Order of two Bloch levels at Γ in a tetragonal lattice with space group P4̄c2

A particle in the infinite continuum has H = −∇² + V, with

V = 2.5 C₁ + C₂ + 0.6 C₃
C₁ = sin x sin y sin z
C₂ = cos 2x cos y + cos x cos 2y
C₃ = cos x sin 2z − cos y sin 2z

The coordinates are the phases bᵢ·r of the cell's reciprocal basis, so ∇² = ∂x² + ∂y² + 1.5∂z², with energies in units of ħ²b₁²/2m. Reciprocal vectors G = (h, j, l) have integer entries, and |G|² = h² + j² + 1.5l².

At Bloch vector k = (0, 0, 0), sector A is even under (x, y, z) → (−x, y, z + π), and odd under (−y, −x, −z + π). Sector B is even under (x, −y, z + π), and odd under (−x, y, z + π). Bound their lowest levels, E_A and E_B, and Δ = E_B − E_A.

Bounds are rounded outwards (lower ones down, upper ones up), and each term in a sum's upper bound is rounded up. Percentages, and bounds on Δ for this V, come from the printed numbers.

Term by term V ≥ −(2.5×1 + 1×2 + 0.6×2) = −5.7, and subdividing the cell proves V ≥ v = −2.79.

Sector A has symmetrized waves of kinetic energy 1, 3.5, 4, …, of which seven are needed.

function | kinetic energy t | mean square
f₁ = cos x − cos y | 1 | 1
f₂ = cos 2x − cos 2y | 4 | 1
f₃ = sin 2z | 6 | 1/2
f₄ = sin 2x sin y sin z − sin x sin 2y sin z | 6.5 | 1/4
f₅ = cos x cos y sin 2z | 8 | 1/8
f₆ = cos 3x cos y − cos x cos 3y | 10 | 1/2
f₇ = cos 2x sin 2z + cos 2y sin 2z | 10 | 1/2

C₁f₁ = (1/2) f₄
C₂f₁ = −(1/2) f₂ + (1/2) f₆
C₃f₁ = f₃ − 2 f₅ + (1/2) f₇
Vf₁ = −0.5 f₂ + 0.6 f₃ + 1.25 f₄ − 1.2 f₅ + 0.5 f₆ + 0.3 f₇

So f₁ has energy θ = 1, and squared couplings (after normalization) w₂ = 0.5² = 0.25, w₃ = 0.6²/2 = 0.18, w₄ = 1.25²/4 = 0.390625, w₅ = 1.2²/8 = 0.18, w₆ = 0.5²/2 = 0.125 and w₇ = 0.3²/2 = 0.045. W = V − v is nonnegative with mean 2.79 in f₁, so Cauchy–Schwarz gives W ≥ |Wf₁⟩⟨Wf₁|/⟨f₁, Wf₁⟩ (Aronszajn). This rank-one term lifts the lowest level of −∇² + v from −1.79 to at least E, for any E between that and the next level, 0.71, at which Σ w/(t + v − E) ≤ 2.79²/(E + 1.79) − 2.79. At E = 0.5 the left side is 0.25/0.71 + 0.18/2.71 + 0.390625/3.21 + 0.18/4.71 + 0.17/6.71 ≤ 0.353 + 0.067 + 0.122 + 0.039 + 0.026 = 0.607 and the right is at least 0.609, so E_A ≥ 0.5. V averages 0 in f₂, so f₁ + u f₂ has energy (1 − u + 4 u²)/(1 + u²), and u = 0.16 gives E_A ≤ 0.92.

Sector B starts at t = 1, 2, 2.5, …, of which eight are needed.

function | t | mean square
g₁ = sin x | 1 | 1/2
g₂ = sin x cos y | 2 | 1/4
g₃ = sin y sin z | 2.5 | 1/4
g₄ = cos 2x sin y sin z | 6.5 | 1/8
g₅ = sin 2x cos 2y | 8 | 1/4
g₆ = sin x cos y sin 2z | 8 | 1/8
g₇ = sin 3x cos y | 10 | 1/4
g₈ = sin 2x sin 2z | 10 | 1/4

C₁g₁ = (1/2) g₃ − (1/2) g₄
C₂g₁ = −(1/2) g₂ + (1/2) g₅ + (1/2) g₇
C₃g₁ = −g₆ + (1/2) g₈
Vg₁ = −0.5 g₂ + 1.25 g₃ − 1.25 g₄ + 0.5 g₅ − 0.6 g₆ + 0.5 g₇ + 0.3 g₈

Here θ = 1, and w₂ = 0.5²/2 = 0.125, w₃ = 1.25²/2 = 0.78125, w₄ = 1.25²/4 = 0.390625, w₅ = 0.5²/2 = 0.125, w₆ = 0.6²/4 = 0.09, w₇ = 0.5²/2 = 0.125 and w₈ = 0.3²/2 = 0.045. Now W has mean 2.79, and E = −0.83 lies between −1.79 and −0.79. The sum is 0.125/0.04 + 0.78125/0.54 + 0.390625/4.54 + 0.215/6.04 + 0.17/8.04 ≤ 3.125 + 1.447 + 0.087 + 0.036 + 0.022 = 4.717, against 2.79²/0.96 − 2.79 ≥ 5.318, so E_B ≥ −0.83. V averages 0 in g₃, so g₁ + u g₃ has energy (1 + 1.25 u + 1.25 u²)/(1 + 0.5 u²), and u = −0.65 gives E_B ≤ 0.60.

So far −1.75 ≤ Δ ≤ 0.1, which leaves the order open. Now let P project on a sector's n functions of least kinetic energy, listed above or not. Ritz's upper bound ignores the rest. Schur's lower bound keeps the couplings to them, but lowers V to −2.79 among them. Aronszajn's lowers W = V + 2.79 ≥ 0 to WP(PWP)⁻¹PW, and also bounds the second level, which Temple's inequality needs.

sector | n | Ritz (upper) | Schur | Aronszajn | Temple | (upper − best lower)/splitting | time
A | 1 | 1.00 | 0.43 | 0.50 | no bound | 127% | 4 ms
A | 3 | 0.92 | 0.65 | 0.67 | 0.19 | 64% | 4 ms
A | 7 | 0.814 | 0.744 | 0.747 | 0.653 | 17% | 4 ms
A | 17 | 0.7711 | 0.7662 | 0.7664 | 0.7517 | 1.2% | 6 ms
A | 38 | 0.76765 | 0.76725 | 0.76726 | 0.76454 | 0.099% | 8 ms
A | 85 | 0.76730360 | 0.76730259 | 0.76730260 | 0.76728974 | 0.00025% | 22 ms
B | 1 | 1.00 | −0.98 | −0.83 | no bound | 465% | 4 ms
B | 4 | 0.53 | 0.22 | 0.28 | −4.64 | 64% | 3 ms
B | 9 | 0.51 | 0.30 | 0.32 | −0.30 | 48% | 4 ms
B | 20 | 0.406 | 0.363 | 0.365 | 0.182 | 10% | 8 ms
B | 47 | 0.3759 | 0.3738 | 0.3738 | 0.3555 | 0.53% | 13 ms
B | 104 | 0.374162 | 0.374119 | 0.374120 | 0.373420 | 0.011% | 65 ms
B | 230 | 0.37412400 | 0.37412372 | 0.37412372 | 0.37411629 | 7.1×10⁻⁵% | 0.2 s

Hence −0.39317988 ≤ Δ ≤ −0.39317860, and B is lower. Among all the levels at this k (uncertified), E_A is band 6 and E_B is shared by bands 2 and 3.

First-order perturbation theory gives Δ = 0, missing the splitting. Second order gives 1 − 0.25/3 − 0.18/5 − 0.390625/5.5 − 0.18/7 − 0.17/9 ≈ 0.76504 for A, which is provably too low, by about 0.58% of |Δ|. For B it gives 1 − 0.125/1 − 0.78125/1.5 − 0.390625/5.5 − 0.215/7 − 0.17/9 ≈ 0.23354, which is provably too low, by about 36% of |Δ|.

With λV in place of V, the two unrounded second-order sums predict Δ ≈ −0.5315 λ².

λ | predicted | certified Δ
−1 | −0.532 | [−0.394, −0.393]
0.25 | −0.0332 | [−0.0324, −0.0323]
0.5 | −0.133 | [−0.121, −0.120]
1 | −0.532 | [−0.394, −0.393]
2 | −2.13 | [−1.03, −1.02]
4 | −8.50 | [−2.03, −2.02]